An electron in a disc with a magnetic field and a Neumann wall: local-energy bounds

In effective atomic units, H = ½(−i∇ + A)² acts in the 2D continuum region r < 6, with ∂ψ/∂r = 0 at r = 6. The vector potential A_φ = 0.125r describes a uniform field B = 0.25. States go as e^(imφ). Bound E, the lowest level with m = −1, from both sides. Levels are counted within that sector.

Bounds, including intermediate ones, are rounded outwards (lower ones down, upper ones up). Gaps and shortfalls come from the printed numbers.

Here ½(m/r + A_φ)² = 0.5/r² − 0.125 + 0.0078125r². Since −0.125 + 0.0078125r² ≥ −0.125, and the lowest level without it is at least 0.04708, E ≥ −0.07792.

Put r = 6x and write the radial function as r f(x). On 0 < x < 1,
  Hf = [−4x f″ − 12f′ − (36x − 81x³)f]/(288x).
The boundary condition is f′(1) = −f(1). If f > 0 inside, E lies between the extremes of the local energy e = Hf/f (Barta). For e to stay finite, f needs f′(0) = 0.

For f = a₀ + a₁x + a₂x² that means a₁ = 0 and a₀ + 2a₁ + 3a₂ = 0, so f = 3 − x². Then e = (−76 + 279x² − 81x⁴)/(864 − 288x²), which is least at x = 0 and greatest at x = 1, so −19/216 ≤ E ≤ 61/288.

Degree 3 allows:
  f = 3 − 5x² + 3x³,
  f′ = −10x + 9x²,
  f″ = −10 + 18x,
  288x·Hf = 52x − 180x² + 423x³ − 108x⁴ − 405x⁵ + 243x⁶,
  e = (52 − 180x + 423x² − 108x³ − 405x⁴ + 243x⁵)/(864 − 1440x² + 864x³).
Expand both polynomials in x^j(1 − x)^(5 − j):
j | numerator | denominator | ratio
0 | 52 | 864 | 0.0602
1 | 80 | 4320 | 0.0185
2 | 223 | 7200 | 0.0310
3 | 601 | 5184 | 0.1159
4 | 188 | 1728 | 0.1088
5 | 25 | 288 | 0.0868
The denominators are positive, so f has no other zero and e is a weighted mean of the ratios. Rows 1 and 3, rounded outwards, prove 0.0185 ≤ E ≤ 0.1160. Subdivision sharpens that to 0.0384 ≤ E ≤ 0.0980, with e least near x = 0.23.

Degree 8 does better:
  f = 41 − 75x² − 3x³ + 87x⁴ + 3x⁵ − 92x⁶ + 63x⁷ − 13x⁸,
  f′ = −150x − 9x² + 348x³ + 15x⁴ − 552x⁵ + 441x⁶ − 104x⁷,
  f″ = −150 − 18x + 1044x² + 60x³ − 2760x⁴ + 2646x⁵ − 728x⁶,
  288x·Hf = 924x + 180x² − 2331x³ − 312x⁴ + 8457x⁵ − 16227x⁶ + 14519x⁷ − 2025x⁸ − 6984x⁹ + 5103x¹⁰ − 1053x¹¹,
  e = (924 + 180x − 2331x² − 312x³ + 8457x⁴ − 16227x⁵ + 14519x⁶ − 2025x⁷ − 6984x⁸ + 5103x⁹ − 1053x¹⁰)/(11808 − 21600x² − 864x³ + 25056x⁴ + 864x⁵ − 26496x⁶ + 18144x⁷ − 3744x⁸).
Expand both polynomials in x^j(1 − x)^(10 − j):
j | numerator | denominator | ratio
0 | 924 | 11808 | 0.07825
1 | 9420 | 118080 | 0.07978
2 | 40869 | 509760 | 0.08017
3 | 98400 | 1243296 | 0.07914
4 | 150165 | 1893888 | 0.07929
5 | 152955 | 1899072 | 0.08054
6 | 102869 | 1291104 | 0.07968
7 | 47465 | 599040 | 0.07924
8 | 14880 | 184608 | 0.08060
9 | 2771 | 34848 | 0.07952
10 | 251 | 3168 | 0.07923
Rows 0 and 8, rounded outwards, prove 0.07825 ≤ E ≤ 0.08061. Subdivision sharpens that to 0.07825 ≤ E ≤ 0.07982, with e least at x = 0.

The next level in the sector is Δ ≈ 0.299 higher. Polynomials fitted to flatten e about a numerical solution's energy, checked exactly, give:
degree | lower | upper | gap/Δ | seconds
4 | 0.059 | 0.101 | 0.14 | 0.006
6 | 0.0785 | 0.0809 | 0.0080 | 0.009
8 | 0.079674 | 0.079723 | 1.6e-4 | 0.01
10 | 0.0796973 | 0.0796993 | 6.7e-6 | 0.02
13 | 0.079698276 | 0.079698301 | 8.4e-8 | 0.03

At E ≈ 0.07970 the eigenfunction's series begins 1 − 1.84x² + 1.98x⁴, and f/41 begins 1 − 1.83x² − 0.0732x³ + 2.12x⁴ + 0.0732x⁵. The printed f of degree 8 has ⟨r⟩ ≈ 4.074, against 4.075 for the eigenfunction (both uncertified). Its bounds are 0.0053 Δ apart, while its mean energy is only 5.3e-8 Δ above E (from unrounded values). The comparison bound falls short of the best upper bound by 0.53 Δ (potential's minimum).

Local-energy bounds on the lowest level at five values of m:
m | lower | upper
1 | 0.32969 | 0.32970
0 | 0.10941 | 0.10942
−1 | 0.07969 | 0.07970
−2 | 0.06104 | 0.06105
−3 | 0.06586 | 0.06587
So E lies above the lowest levels of m = −2 and −3, and below every level of m = 1 and 0.